An electron on a dipole of charges ±1 at a separation of 3 in a magnetic field of 0.6, m = −1: a moment bootstrap for the energy, and which identities to add

An electron moves around two fixed point charges on the z axis: A, of charge 1, at z = −1.5, and B, of charge −1, at z = 1.5. Its distances are a from A, b from B and ρ from the axis. A magnetic field of strength 0.6 is parallel to z. In the symmetric gauge, and with spin left out, it adds 0.6²/8 times the squared distance from the axis, and 0.6/2 times the angular momentum about it. E is the lowest level with angular momentum −1 about the z axis. In atomic units, without the constant Coulomb energy between A and B,
  H = −∇²/2 + V, with V = −1/a + 1/b − 3/10 + 9ρ²/200.
A large variational calculation gives E ≈ 0.182299 (computed), and the continuum for this symmetry starts at 0.3. The task is to prove a lower bound without a basis set.

Use the prolate spheroidal coordinates λ = (a + b)/3 and μ = (a − b)/3, and let p = λ² − μ², so that λ ≥ 1, −1 ≤ μ ≤ 1 and V = 81(1 − μ²)(λ² − 1)/800 − 3/10 + 4μ/(3p). The lowest state is unique and has no nodes beyond those that its symmetry forces, so it is χ times a function of λ and μ, where χ = x − iy. As ∇²χ = 0, ∇²(χf) = χΔf, where Δf = ∇²f + 2∇χ·∇f/χ. Then
  |∇λ|² = 4(λ² − 1)/(9p), |∇μ|² = 4(1 − μ²)/(9p), ∇λ·∇μ = 0, Δλ = 16λ/(9p), Δμ = −16μ/(9p).

Let ψ be the lowest state, ⟨X⟩ the mean of X with weight |ψ|², and g = ∇ ln(ψ/χ). For any function f, ⟨f(H − E)⟩ = 0, which after integrating by parts reads
  ⟨f|g|²/2 + f(V − E) − Δf/4⟩ = 0.
For any vector field Y, integrating by parts gives
  ⟨Y·g + div Y/2⟩ = 0,
where div includes the weight |χ|², so that div(h∇v) = ∇h·∇v + hΔv. Here Y and ∇f must stay bounded near the charges, have no jumps, and grow at most like a power, so that no boundary term is left. The bootstrap keeps a few of these identities, forgets that they come from a wave function, and allows any probability distribution of the configuration and of g that satisfies them. The bound is the lowest energy of any allowed distribution. An identity that this distribution already satisfies can't improve it alone. One that it violates may not either, if other distributions tie with it. To prove a bound, add the identities with multipliers, so that f and Y become sums. Completing the square in g gives
  ⟨f(V − E) − Δf/4 + div Y/2 − |Y|²/(2f)⟩ ≤ 0, provided that f ≥ 0.
So if the function in these brackets is nowhere negative with E₀ in place of E, then (E − E₀)⟨f⟩ ≥ 0, and E ≥ E₀. “Proved” means that this was verified rigorously for all configurations by Bernstein subdivision. Proved bounds are rounded down, and the gaps and their percentages come from the bounds and E as printed. Limits are for ε → 0⁺, and a vanishing probability can still add to a mean that is large there. The distributions are rounded, so they meet even the kept identities only to within about 3% of their terms.

Each round scans a list of 28 simple identities for single additions, taking each f with its matching Y. It also looks for groups, by adding all the identities up to some degree and, if they gain, dropping the least useful in turn. It sets aside additions that gain too little, are numerically doubtful, or would bring more than 6 new identities or 17 in all. Of the rest it keeps the one with the largest estimate of ln(old gap/new gap)/(n + 1), even if another has a better bound. Here n is the number of identities added, and the gap is to the computed E. Any other additions shown are picked afterwards, and only if their bounds are worse and don't nearly tie. The tests on the distributions also come afterwards, and play no part in the choice.

Start with (1) and (2):
  (1) f = 1: ⟨|g|²⟩/2 + 81⟨(1 − μ²)(λ² − 1)⟩/800 − 3/10 + 4⟨μ/p⟩/3 − E = 0.
  (2) Y = ∇λ: ⟨∇λ·g⟩ + 8⟨λ/p⟩/9 = 0.
With f = 1 and Y = 1.5∇λ, E ≥ −0.8 is proved, which leaves a gap of 0.98 to the computed E.
The allowed distribution with the lowest energy is about this one (computed), which no wave function has:
  probability 1 at λ = 1000, μ = 1 (on the axis, 1500 from B), with g = −1.5∇λ
  probability 1.5ε at λ = 1, μ = ε − 1 (at A), with g = −1.5∇λ

Round 1. Some of the candidate identities, tested on this distribution with E = −0.8:
  (3) Y = λ²μ∇μ: ⟨λ²μ∇μ·g⟩ + 2⟨λ²/p⟩/9 − 10⟨λ²μ²/p⟩/9 = 0.
    Here the left side is 0 + 0.39 − 1.94 ≈ −1.55.
  (4) Y = μ∇λ: ⟨μ∇λ·g⟩ + 8⟨λμ/p⟩/9 = 0.
    Here the left side is −0.667 − 0.666 ≈ −1.333.
  (5) Y = ∇μ: ⟨∇μ·g⟩ − 8⟨μ/p⟩/9 = 0.
    Here the left side is 0 + 0.667 ≈ 0.667.
  (6) Y = μ∇μ: ⟨μ∇μ·g⟩ + 2⟨1/p⟩/9 − 10⟨μ²/p⟩/9 = 0.
    Here the left side is 0 + 0.167 − 0.833 ≈ −0.666.
Adding identities to those kept so far would give (computed):
  (3): E ≥ 0.01
  (4): no gain (meaning under about 1% of what is left to gain)
  (5): E ≥ −0.33
  (6): E ≥ −0.40
Keep (3). With f = 1 and Y = 1.13∇λ − 0.67λ²μ∇μ, E ≥ 0.011 is proved, which leaves a gap of 0.17.

Round 2. Some of the candidate identities:
  (7) f = μ: ⟨μ|g|²⟩/2 + 4⟨μ/p⟩/9 + 4⟨μ²/p⟩/3 + 81⟨μ(1 − μ²)(λ² − 1)⟩/800 − 3⟨μ⟩/10 − E⟨μ⟩ = 0.
  (8) Y = μ²∇λ: ⟨μ²∇λ·g⟩ + 8⟨λμ²/p⟩/9 = 0.
Adding identities to those kept so far would give (computed):
  (4) and (7): no gain
  (6): E ≥ 0.021
  (5): no gain
  (5) and (6): E ≥ 0.062
  (8): E ≥ 0.036
Keep (5) and (6). With f = 1 and Y = 1.03∇λ + (1.4 + 1.6μ − 0.67λ²μ)∇μ, E ≥ 0.059 is proved, which leaves a gap of 0.12.

Round 3. Some of the candidate identities:
  (9) Y = μ²∇μ: ⟨μ²∇μ·g⟩ + 4⟨μ/p⟩/9 − 4⟨μ³/p⟩/3 = 0.
  (10) f = λμ: ⟨λμ|g|²⟩/2 + 4⟨λμ²/p⟩/3 + 81⟨λμ(1 − μ²)(λ² − 1)⟩/800 − 3⟨λμ⟩/10 − E⟨λμ⟩ = 0.
  (11) Y = λμ∇λ: ⟨λμ∇λ·g⟩ + 10⟨λ²μ/p⟩/9 − 2⟨μ/p⟩/9 = 0.
  (12) Y = λμ∇μ: ⟨λμ∇μ·g⟩ + 2⟨λ/p⟩/9 − 10⟨λμ²/p⟩/9 = 0.
Adding identities to those kept so far would give (computed):
  (9): no gain
  (10) and (11): no gain
  (12): E ≥ 0.094
  (4): no gain
Keep (12). With f = 1 and Y = 0.96∇λ + (1.4 + 0.3μ + λμ − 0.675λ²μ)∇μ, E ≥ 0.092 is proved, which leaves a gap of 0.090.

Round 4. Some of the candidate identities:
  (13) Y = λ∇μ: ⟨λ∇μ·g⟩ − 8⟨λμ/p⟩/9 = 0.
  (14) f = μ²: ⟨μ²|g|²⟩/2 − 2⟨(1 − μ²)/p⟩/9 + 8⟨μ²/p⟩/9 + 4⟨μ³/p⟩/3 + 81⟨μ²(1 − μ²)(λ² − 1)⟩/800 − 3⟨μ²⟩/10 − E⟨μ²⟩ = 0.
Adding identities to those kept so far would give (computed):
  (4) and (7): no gain
  (13): E ≥ 0.096
  (8) and (14): E ≥ 0.118
  (9): E ≥ 0.098
Keep (8) and (14). Leaving one of them out would give, for example (computed):
  (8) alone: E ≥ 0.106
  (14) alone: E ≥ 0.117
With f = 1 + 0.34μ² and Y = (1.3 − 0.1μ²)∇λ + (1.57 + 0.8μ + 1.2λμ − 0.9λ²μ)∇μ, E ≥ 0.116 is proved, which leaves a gap of 0.066.
One more round was tried, but did not end in a better proved bound.

With 8 identities, the gap is 6.7% of the first one, and 56% of the binding energy.